Density-matrix bounds for formyl fluoride (CHOF) as the C–F bond stretches, (6e, 6o)

The model geometry is planar Cs, with these bond lengths in Å: C–F 1.33; C–O 1.18; C–H 1.11. Angles: O–C–F 123°, H–C–F 110°. From there C–F is set to r = 1.1, 1.33, 1.6, 1.9, 2.3, 2.7 and 3.3 Å, the pieces moving rigidly. At each point H is the Coulomb Hamiltonian of 6 electrons in the 6 natural orbitals of a ¹A′ CASSCF/cc-pVDZ solution, with 9 inner orbitals (8 a′, 1 a″) kept full. This finite model is defined by its integrals in double precision, and its lower bounds say nothing about the continuum.

Orbitals at 1.33 Å (Cs labels; main atomic weights):
1 (a′): σ(C–F, C–H); F 2p 40%, C 2s 25%, C 2p 17%
2 (a′): σ(C–F, C–H); C 2p 34%, F 2p 30%, H 1s 29%
3 (a″): π(C–O); O 2p 65%, C 2p 33%
4 (a″): π*(C–O); C 2p 60%, O 2p 34%
5 (a′): σ*(C–F, C–H); C 2s 34%, H 1s 28%, C 2p 15%
6 (a′): σ*(C–F, C–H); C 2p 45%, H 1s 25%, non-valence 14%

E(r) is H's lowest singlet eigenvalue, in millihartree (mEh) from −212.760 hartree. The correlation energy will mean its depth below the restricted Hartree–Fock solution of H that is reached from Φ, the closed-shell determinant of these orbitals with most weight in that state. How do the lower bounds hold up along this path, and do MP2 or coupled cluster fall below them?

Energy bounds are rounded outwards (lower ones down, upper ones up), and MP2, CCSD and CCSD(T) energies towards E. The bounds' gaps, and the percentages that follow, come from the printed numbers.

⟨H⟩ is linear in the one- and two-electron density matrices (the moments), so its minimum under conditions that every state obeys is a lower bound, here certified in interval arithmetic. The minimizing moments are called the optimum. With annihilators a, occupations n = a†a and their total N, ⟨B†B⟩ ≥ 0 for any linear combination B of monomials aa (D), a†a† (Q) or a†a (G). For aaa (T1) or a†aa (T2), the three-electron terms cancel in ⟨B†B + BB†⟩ ≥ 0. The moments are spin-invariant, and obey the sum rules ⟨X(N − 6)⟩ = ⟨XS_z⟩ = 0 for X = 1 or a†a.

Full CI gives the trial state Ψ (¹A′), which is numerically exact, so the gaps below are the lower bounds' own slack.
r | natural occupations | weight of Φ | correlation energy | E ≤
1.1 Å | 1.99 1.98 1.95 0.05 0.02 0.01 | 0.96 | 61.6 | −1.350
1.33 Å | 1.98 1.98 1.93 0.07 0.02 0.02 | 0.95 | 75.3 | −75.572
1.6 Å | 1.98 1.95 1.93 0.07 0.05 0.02 | 0.93 | 89.9 | −48.637
1.9 Å | 1.98 1.93 1.89 0.12 0.08 0.02 | 0.90 | 108 | 1.561
2.3 Å | 1.98 1.93 1.70 0.31 0.07 0.02 | 0.81 | 144 | 50.932
2.7 Å | 1.98 1.93 1.42 0.58 0.07 0.02 | 0.68 | 194 | 73.934
3.3 Å | 1.98 1.93 1.15 0.85 0.07 0.02 | 0.55 | 257 | 83.257

Lower bounds, with each gap as a share of the correlation energy:
r | DQ | DQG | DQG+T1 | DQG+T1+T2
1.1 Å | −53.6 (85%) | −4.24 (4.7%) | −1.577 (0.37%) | −1.364 (0.023%)
1.33 Å | −158.0 (109%) | −79.55 (5.3%) | −75.963 (0.52%) | −75.603 (0.041%)
1.6 Å | −148.9 (112%) | −53.65 (5.6%) | −49.284 (0.72%) | −48.694 (0.063%)
1.9 Å | −96.0 (90%) | −4.43 (5.5%) | 0.637 (0.86%) | 1.479 (0.076%)
2.3 Å | −41.2 (64%) | 43.96 (4.8%) | 49.651 (0.89%) | 50.826 (0.074%)
2.7 Å | −23.0 (50%) | 66.67 (3.7%) | 72.502 (0.74%) | 73.831 (0.053%)
3.3 Å | −21.5 (41%) | 76.03 (2.8%) | 82.029 (0.48%) | 83.167 (0.035%)
mean seconds | 0.03 | 0.06 | 0.1 | 0.5

Next is the DQG optimum, uncertified. An eigenvalue is the least value of a condition's mean square over B with coefficients of norm 1 (– if above −10⁻⁵).
r | DQG gap | largest difference from Ψ's occupations | T1 eigenvalue | T2 eigenvalue | gap closed by T1
1.1 Å | 2.89 | 0.0024 | −0.0028 | −0.0046 | 92%
1.33 Å | 3.978 | 0.0034 | −0.0031 | −0.0053 | 90%
1.6 Å | 5.013 | 0.0044 | −0.0039 | −0.0068 | 87%
1.9 Å | 5.991 | 0.0053 | −0.0053 | −0.0088 | 85%
2.3 Å | 6.972 | 0.0065 | −0.0074 | −0.012 | 82%
2.7 Å | 7.264 | 0.0070 | −0.0091 | −0.015 | 80%
3.3 Å | 7.227 | 0.0071 | −0.013 | −0.021 | 83%

At 1.33 Å, Ψ has the leading weights |222000⟩ 0.948, |220200⟩ 0.032, |112011⟩ 0.0076 (digits are occupations of that point's natural orbitals, in order). The DQG optimum violates T2, for example on orbitals 1 [σ(C–F, C–H)], 3 [π(C–O)], 4 [π*(C–O)] and 5 [σ*(C–F, C–H)]. Take B₁ = a†₁↓a₃↓a₃↑ and B₂ = a†₅↑a₄↑a₃↑ (braces are anticommutators).
rounded mean of | Ψ | DQG
{B₁†, B₁} = (1−n₁↓)n₃↑n₃↓ + n₁↓(1−n₃↑)(1−n₃↓) = n₁↓ − n₁↓n₃↑ − n₁↓n₃↓ + n₃↑n₃↓ | 0.0400 | 0.0400
{B₂†, B₂} = n₃↑n₄↑(1−n₅↑) + (1−n₃↑)(1−n₄↑)n₅↑ | 0.0010 | −0.0004
{B₁†, B₂} = [n₃↑ + (1−n₃↑)]a†₃↓a†₅↑a₄↑a₁↓ = a†₃↓a†₅↑a₄↑a₁↓ | 0.0040 | 0.0081
The last column's −0.0004 for B₂ is already impossible, and the cross term makes it worse. For B = B₁ − 3B₂, ⟨B†B + BB†⟩ = 0.0400 − 9×0.0004 − 6×0.0081 = −0.0122, against 0.0250 in Ψ. Alone, this 2×2 block gives E ≥ −79.16, closing 9.8% of the gap.

That optimum also violates T1, for example on orbitals 1 [σ(C–F, C–H)], 3 [π(C–O)] and 4 [π*(C–O)]. For B = a₄↓a₃↑a₁↑, {B†, B} = n₁↑n₃↑n₄↓ + (1−n₁↑)(1−n₃↑)(1−n₄↓) = 1 − n₁↑ − n₃↑ − n₄↓ + n₁↑n₃↑ + n₁↑n₄↓ + n₃↑n₄↓ has the mean 0.0003 in Ψ, but −0.0012 in that optimum. Alone, this inequality gives E ≥ −79.43, closing 3.0% of the gap.

At 2.7 Å, where the DQG gap is largest in mEh, Ψ has the leading weights |222000⟩ 0.679, |220200⟩ 0.274, |202020⟩ 0.024. The DQG optimum violates T2, for example on orbitals 2 [π(C–O)], 3 [σ(C–F)], 4 [σ*(C–F)] and 5 [π*(C–O)]. Take B₁ = a†₂↓a₃↓a₃↑ and B₂ = a†₅↑a₄↑a₃↑.
rounded mean of | Ψ | DQG
{B₁†, B₁} = (1−n₂↓)n₃↑n₃↓ + n₂↓(1−n₃↑)(1−n₃↓) = n₂↓ − n₂↓n₃↑ − n₂↓n₃↓ + n₃↑n₃↓ | 0.3015 | 0.3044
{B₂†, B₂} = n₃↑n₄↑(1−n₅↑) + (1−n₃↑)(1−n₄↑)n₅↑ | 0.0022 | −0.0002
{B₁†, B₂} = [n₃↑ + (1−n₃↑)]a†₃↓a†₅↑a₄↑a₂↓ = a†₃↓a†₅↑a₄↑a₂↓ | −0.0146 | −0.0314
The last column's −0.0002 for B₂ is already impossible, and the cross term makes it worse. For B = B₁ + 6B₂, ⟨B†B + BB†⟩ = 0.3044 − 36×0.0002 − 12×0.0314 = −0.0796, against 0.2055 in Ψ. Alone, this 2×2 block gives E ≥ 66.86, closing 2.6% of the gap.

That optimum also violates T1, for example on orbitals 2 [π(C–O)], 3 [σ(C–F)], 4 [σ*(C–F)] and 5 [π*(C–O)]. Take B₁ = a₄↑a₂↓a₂↑ and B₂ = a₅↑a₃↓a₂↑.
rounded mean of | Ψ | DQG
{B₁†, B₁} = n₂↑n₂↓n₄↑ + (1−n₂↑)(1−n₂↓)(1−n₄↑) = 1 − n₂↑ − n₂↓ − n₄↑ + n₂↑n₂↓ + n₂↑n₄↑ + n₂↓n₄↑ | 0.3017 | 0.3006
{B₂†, B₂} = n₂↑n₃↓n₅↑ + (1−n₂↑)(1−n₃↓)(1−n₅↑) | 0.0017 | 0.0007
{B₁†, B₂} = [n₂↑ + (1−n₂↑)]a†₂↓a†₄↑a₅↑a₃↓ = a†₂↓a†₄↑a₅↑a₃↓ | −0.0146 | −0.0314
In the last column the cross term's size exceeds the Cauchy–Schwarz limit √(0.3006×0.0007) = 0.0145. For B = B₁ + 7B₂, ⟨B†B + BB†⟩ = 0.3006 + 49×0.0007 − 14×0.0314 = −0.1047, against 0.1806 in Ψ. Alone, this 2×2 block gives E ≥ 66.76, closing 1.2% of the gap.

At 3.3 Å, Ψ has the leading weights |222000⟩ 0.550, |220200⟩ 0.405, |202020⟩ 0.019. The DQG optimum violates T2, for example on orbitals 2 [π(C–O)], 3 [σ(C–F)], 4 [σ*(C–F)] and 5 [π*(C–O)]. Take B₁ = a†₂↓a₃↓a₃↑ and B₂ = a†₅↑a₄↑a₃↑.
rounded mean of | Ψ | DQG
{B₁†, B₁} = (1−n₂↓)n₃↑n₃↓ + n₂↓(1−n₃↑)(1−n₃↓) = n₂↓ − n₂↓n₃↑ − n₂↓n₃↓ + n₃↑n₃↓ | 0.428 | 0.432
{B₂†, B₂} = n₃↑n₄↑(1−n₅↑) + (1−n₃↑)(1−n₄↑)n₅↑ | 0.002 | −0.001
{B₁†, B₂} = [n₃↑ + (1−n₃↑)]a†₃↓a†₅↑a₄↑a₂↓ = a†₃↓a†₅↑a₄↑a₂↓ | −0.018 | −0.038
The last column's −0.001 for B₂ is already impossible, and the cross term makes it worse. For B = B₁ + 7B₂, ⟨B†B + BB†⟩ = 0.432 − 49×0.001 − 14×0.038 = −0.149, against 0.274 in Ψ. Alone, this 2×2 block, the better of two tried, gives E ≥ 76.33, closing 4.2% of the gap.

MP2, CCSD (iterated from the CISD amplitudes) and CCSD(T) are floating-point values for the same H, on the restricted Hartree–Fock solution that Φ relaxes to. A value below a lower bound is marked with the first rung that shows it. Unmarked values lie above E.
r | HOMO–LUMO gap (hartree) | MP2 | CCSD | CCSD(T)
1.1 Å | 0.87 | 19.4 | −1.276 | −1.337
1.33 Å | 0.84 | −49.4 | −75.420 | −75.543
1.6 Å | 0.82 | −16.2 | −48.35 | −48.588
1.9 Å | 0.71 | 43.0 | 2.08 | 1.618
2.3 Å | 0.46 | 111.2 | 52.00 | 50.809 < DQG+T1+T2
2.7 Å | 0.32 | 155.8 | 75.62 | 72.90 < DQG+T1+T2
3.3 Å | 0.21 | 170.4 | 85.3 | 79.9 < DQG+T1
CCSD(T) is below this H's exact energy at 2.3 Å, 2.7 Å and 3.3 Å, at 3.3 Å by at least 83.167 − 79.9 = 3.267 mEh (1.3% of the correlation energy).

One point's lower bound and another's upper bound enclose E(3.3 Å) − E(1.33 Å), which the trial energies put at 158.829.
conditions | at least | at most | width over that
DQG | 76.03 − (−75.572) = 151.602 | 83.257 − (−79.55) = 162.807 | 7.1%
DQG+T1 | 82.029 − (−75.572) = 157.601 | 83.257 − (−75.963) = 159.22 | 1.0%
DQG+T1+T2 | 83.167 − (−75.572) = 158.739 | 83.257 − (−75.603) = 158.86 | 0.076%
DQG proves that 1.33 Å is the lowest of these points in this orbital space, whereas DQ cannot rule out 1.6 Å or 1.9 Å.